Bounds on the pair-binding energy of an 11-site piece of the triangular lattice in the attractive Hubbard model

The sites, with one orbital each, lie on a triangular grid:

           1   2
 3   4   5   6   7
   8           9  10
            11

The 16 nearest-neighbour bonds are 1–2, 3–4–5–6–7, 9–10, 1–5, 1–6, 2–6, 2–7, 3–8, 4–8, 6–9, 7–9, 7–10 and 9–11. The Hamiltonian is H = −t Σ hᵢⱼ + U Σ nᵢ↑nᵢ↓, where hᵢⱼ = Σσ (c†ᵢσ cⱼσ + h.c.) hops along a bond. Here t = 1 and U = −8, so energies are in units of t.

E(N) is the lowest energy of this finite lattice model with N electrons and any spin. We bound Δ = E(6) + E(4) − 2E(5).

Bounds are rounded outwards (lower ones down, upper ones up). Differences and percentages come from the printed numbers.

The one-electron levels are −3.460, −2.210, −1.635, −0.524, −0.098, 0.638, 0.824, 1, 1.565, 1.802 and 2.098, so five free electrons leave an open shell, with one in the orbital at −1.635. Site by site, the frontier orbital is (0.44, 0.25, −0.28, −0.18, 0.27, 0.19, −0.23, −0.28, −0.42, −0.39, −0.25) at −1.635.

energy | N = 4 | N = 5 | N = 6 | second difference
free electrons | −11.340 | −12.975 | −14.610 | 0.000
least interaction energy | −16 | −16 | −24 | −8
best determinant found (upper bounds) | −18.354 | −20.883 | −26.873 | −3.461
Lanczos vector (upper bounds) | −19.559 | −22.267 | −28.541 | −3.566

The Lanczos vectors have spins 0, 1/2 and 0. To prove Δ < 0, a lower bound on E(5) must exceed the mean of its neighbours' upper bounds, −24.05. For each N we minimize ⟨H⟩ over moments for which ⟨A†B⟩ is a positive semidefinite matrix and ⟨A†(Σnᵢ − N)⟩ = 0, averaging over the symmetry (3↔8), and verify the dual solution in interval arithmetic. For N = 5 every multiplet has a member with total Sᶻ = ½, so that is fixed too. Rung 0 draws A and B from 1, cᵢσ, nᵢ, nᵢ↑nᵢ↓, cᵢ↑cᵢ↓ and the spins Sᵢ, and each later rung adds a family, all together with adjoints, spin-rotated images and i ↔ j.

rung | added | most moments | seconds | E(4) ≥ | E(5) ≥ | E(6) ≥ | Δ ≥ | Δ ≤
0 | – | 625 | 0.5 | −27.341 | −28.976 | −38.611 | −21.418 | 9.852
1 | nᵢ↓cᵢ↑ on the 11 sites | 899 | 0.7 | −20.268 | −23.822 | −29.302 | −5.036 | −0.456
2 | c†ⱼ↓cᵢ↑cᵢ↓ on the 16 bonds | 2496 | 8.2 | −20.070 | −23.253 | −29.140 | −4.676 | −1.594

Rung 1 is the first to prove Δ < 0, so no chemical potential makes N = 5 the ground state. Moving one electron between two separate copies that hold 5 each lowers their total energy by 1.594 to 4.676. The last brackets on the three energies are 0.511, 0.986 and 0.599 wide, which makes that on Δ 3.082 wide, or 86% of the trial states' |Δ|.

Rung 2 gives these bounds when it is told less about the sector. With only the mean number fixed, it admits an equal mixture of 4 and 6 electrons, so no list of operators could prove Δ < 0.

rung 2 with | E(4) ≥ | E(5) ≥ | E(6) ≥ | Δ ≥ | Δ ≤
no condition on Sᶻ | −20.070 | −24.665 | −29.140 | −4.676 | 1.230
only ⟨Σnᵢ⟩ = N | −20.072 | −24.667 | −29.141 | −4.679 | 1.234

These are some of the last rung's uncertified moments, with the symmetry-averaged trial states' in brackets.

moment | N = 4 | N = 5 | N = 6
⟨n₁⟩ | 0.369 (0.187) | 0.449 (0.382) | 0.569 (0.734)
⟨n₂⟩ | 0.314 (0.244) | 0.417 (0.248) | 0.479 (0.357)
⟨n₃⟩ | 0.237 (0.449) | 0.396 (0.501) | 0.486 (0.562)
⟨n₄⟩ | 0.503 (0.875) | 0.635 (0.895) | 0.820 (0.841)
⟨n₅⟩ | 0.397 (0.214) | 0.556 (0.352) | 0.606 (0.398)
⟨n₆⟩ | 0.667 (0.735) | 0.577 (0.664) | 0.687 (0.637)
⟨n₇⟩ | 0.530 (0.456) | 0.533 (0.545) | 0.644 (0.586)
Σ⟨nᵢ↑nᵢ↓⟩ | 1.547 (1.562) | 1.699 (1.633) | 2.460 (2.461)

Around other electron numbers, rung 2 gives:

N | E(N) ≥ | E(N) ≤ | Δ ≥ | trial Δ | Δ ≤
2 | −10.506 | −10.306 | – | – | –
3 | −13.887 | −13.063 | −4.450 | −3.739 | −2.091
4 | −20.070 | −19.559 | 1.978 | 3.788 | 4.810
5 | −23.253 | −22.267 | −4.676 | −3.566 | −1.594
6 | −29.140 | −28.541 | 1.908 | 4.155 | 5.353
7 | −31.921 | −30.660 | −5.557 | −4.016 | −1.494
8 | −37.737 | −36.795 | 1.519 | 4.163 | 6.047
9 | −40.150 | −38.767 | – | – | –